Weighted clusters for the spin-1/2 Heisenberg model on a four-coordinated cubic net, J = (1, 1)

Spins 1/2 sit on an infinite four-coordinated cubic net. Its 3D cell has twelve sites (A1 to A12), and A5(1,0,0) is A5 shifted by (1,0,0) cells. Each cell's 24 bonds form two symmetry classes:
class 1, J₁ = 1: A1–A5, A1–A5(1,0,0), A2–A6, A2–A6(0,0,1), A3–A4, A3–A4(0,1,0), A7–A8, A7–A8(0,0,−1), A9–A10, A9–A10(0,−1,0), A11–A12, A11–A12(−1,0,0) (making chains)
class 2, J₂ = 1: A1–A2, A1–A3, A2–A3(−1,1,1), A4–A7, A4–A12(0,−2,−1), A5–A8, A5–A9, A6–A10(1,0,−1), A6–A11, A7–A12(−1,−3,0), A8–A9(−1,−1,−1), A10–A11(0,−1,2) (making chains)
H = Σ J Sᵢ·Sⱼ counts each bond once, with ħ = 1. Bound the ground-state energy per site, e.

Bounds are rounded outwards (lower ones down, upper ones up), and a tiny safety margin can shift even round values. Unless stated otherwise, gaps and percentages come from the printed numbers.

Let c₁, c₂ be the means of ⟨S·S⟩ over each class. Then e = c₁ + c₂. Adding angular momenta shows 2c₁ + 2c₂ ≥ −3/2 on a four-arm star (A1, A2, A3, A5, A5(1,0,0)). Multiplying by 0.5 gives e ≥ −0.7500.

Any state bounds e from above. These repeat a unit along the given cell vectors, perhaps with commuting or disjoint gates on top, so that interval arithmetic can evaluate them on the infinite lattice.
optimized unit | repeated by | e ≤
24 unentangled spins | (1,0,0) (0,1,0) (0,0,2) | −0.4030
24 spins with 48 commuting gates exp(−iθSᶻSᶻ), one a bond, in local axes | (1,0,0) (0,1,0) (0,0,2) | −0.5369
one 15-site and one 9-site cluster | (1,0,0) (0,1,0) (0,0,2) | −0.4894
one 15-site and one 9-site cluster joined by three 4-site and four 3-site gates | (1,0,0) (0,1,0) (0,0,2) | −0.5383

For Anderson's cluster bound, spread one cell's total couplings, 12 for c₁ and 12 for c₂, over the matching terms in a cluster, to make an operator W. Averaged over its symmetry copies, ⟨W⟩ = 12e in the ground state, so e ≥ λ/12 for its lowest eigenvalue λ. The weights can be tuned, and other terms added with weights that cancel over equivalent places, since neither changes that average. These are five of 46 clusters tried with tuned weights, each the best trade-off of bound and simplicity in its size range, except IV, picked as a weaker contrast:
I, A1 with its four neighbours: A1, A5, A5(1,0,0), A2, A3
II, A1 with its four neighbours and two further sites: A1, A5, A5(1,0,0), A2, A3, A9, A8(1,0,0)
III, A1 with its four neighbours and six further sites: A1, A5, A5(1,0,0), A2, A3, A9, A8(1,0,0), A1(1,0,0), A1(−1,0,0), A8, A9(1,0,0)
IV, a hexagon with six of its twelve neighbours: A1, A3, A4, A7, A8, A5, A1(−1,0,0), A3(0,−1,0), A4(0,1,0), A5(1,0,0), A7(0,0,1), A8(0,0,−1)
V, A1 with its four neighbours and eight further sites: A1, A5, A5(1,0,0), A2, A3, A9, A8(1,0,0), A1(1,0,0), A1(−1,0,0), A8, A9(1,0,0), A2(1,−1,−1), A3(−1,1,1)

The table has certified lower bounds on e, with the number of free weights in brackets. The gap is from a row's best bound to the best trial state's energy, relative to that energy's magnitude, 0.5383.
cluster | sites | bonds by class | equal weights | tuned weights | added pair terms | added four-site terms | gap | seconds
I | 5 | 2+2 | −0.7501 | none free | none free | none free | 39% | <0.1
II | 7 | 2+4 | −0.8272 | −0.7501 (1) | −0.7501 (2) | none free | 39% | <0.1
III | 11 | 4+6 | −0.7475 | −0.7262 (3) | −0.7192 (12) | −0.7189 (108) | 34% | 11
IV | 12 | 9+3 | −0.8735 | −0.8420 (1) | none free | none free | 56% | 0.5
V | 13 | 4+8 | −0.7883 | −0.7196 (4) | −0.6997 (14) | not run | 30% | 2
On V, tuned weights close 27% of the gap from −0.7883 and added pair terms 8.0%. The 11 sites of III beat the 12 of IV by 0.1231.

Number the sites of V from 1 to 13. Each row's terms share its weight evenly.
for | terms | equal weight | mean in a ground state of that W | tuned weight
c₁ | 1–2, 1–3 | 6 | −0.331 | 8.9
c₁ | 2–9, 3–8 | 6 | −0.515 | 3.1
c₂ | 1–4, 1–5 | 3 | −0.229 | 5.4
c₂ | 2–6, 3–7 | 3 | −0.281 | 2.9
c₂ | 2–10, 3–11 | 3 | −0.281 | 3
c₂ | 4–13, 5–12 | 3 | −0.669 | 0.7
Equal weights let c₂ be −0.669 on 4–13 but −0.229 on the equivalent 1–4. Tuning gives these two terms the weights 0.35 and 2.7, and both means become −0.354 in a mixture of the tuned W's lowest states. For total Sᶻ = 1/2, 3/2, 5/2, 7/2, 9/2, W's lowest levels are −8.6347, −8.6347, −8.6347, −7.8968, −6.5273, and no other sector goes below the least of them. With these rounded weights, interval Cholesky factorization proves W ≥ −8.6348, so e ≥ −0.7196.

That optimum still tells apart operators that the lattice makes equivalent. Added terms equalize the sets (a), (b) and (c) in turn, each the best of up to four tried, using six of the ten further free weights.
set | added terms | mean just before its turn | weight
(a) | S·S on 1–12, 1–13 | 0.176 | −3.174
(a) | S·S on 4–5 | 0.238 | 1.643
(a) | S·S on 6–10, 7–11 | 0.250 | 1.531
(b) | S·S on 1–10, 1–11 | 0.202 | −1.758
(b) | S·S on 2–5, 3–4 | 0.215 | 0.663
(b) | S·S on 6–9, 7–8 | 0.240 | 1.095
(c) | S·S on 1–6, 1–7 | 0.196 | −1.761
(c) | S·S on 2–4, 3–5 | 0.217 | 0.664
(c) | S·S on 8–11, 9–10 | 0.249 | 1.097
The six earlier weights are now 9.084, 2.916, 6.472, 2.663, 2.666, 0.199. With this rounding, W ≥ −8.3958, so e ≥ −0.6997, a gain of 0.0199. With unrounded weights, the three steps bring 69%, 9% and 22% of the gain.

So −0.6997 ≤ e ≤ −0.5383, which is 0.1353 to 0.2967 below the unentangled state's −0.4030.
uncertified mean | optimum of cluster V | best trial state | difference × coefficient in e
c₁ | −0.3475 | −0.2700 | 0.0775
c₂ | −0.3521 | −0.2683 | 0.0838
The last column adds up to 0.1613, which differs from cluster V's gap of 0.1614 owing to rounding.

Retuning cluster V, without added terms, at other values of J₂ gives these bounds, beside its uncertified means:
J₂ | e ≥ | c₁ | c₂
0.25 | −0.5024 | −0.45 | −0.20
0.5 | −0.5615 | −0.43 | −0.27
0.75 | −0.6353 | −0.40 | −0.32
1.25 | −0.8116 | −0.34 | −0.38
1.5 | −0.9094 | −0.31 | −0.40
2 | −1.1165 | −0.27 | −0.43
Used as a trial state at another J₂, the original ground state has energy e + (c₂)(J₂ − 1), which can't be below that row's bound. Since e ≤ −0.5383, J₂ = 2 gives c₂ ≥ (−1.1165 + 0.5383)/1 ≥ −0.579 and J₂ = 0.25 gives c₂ ≤ (−0.5024 + 0.5383)/(−0.75) ≤ −0.047.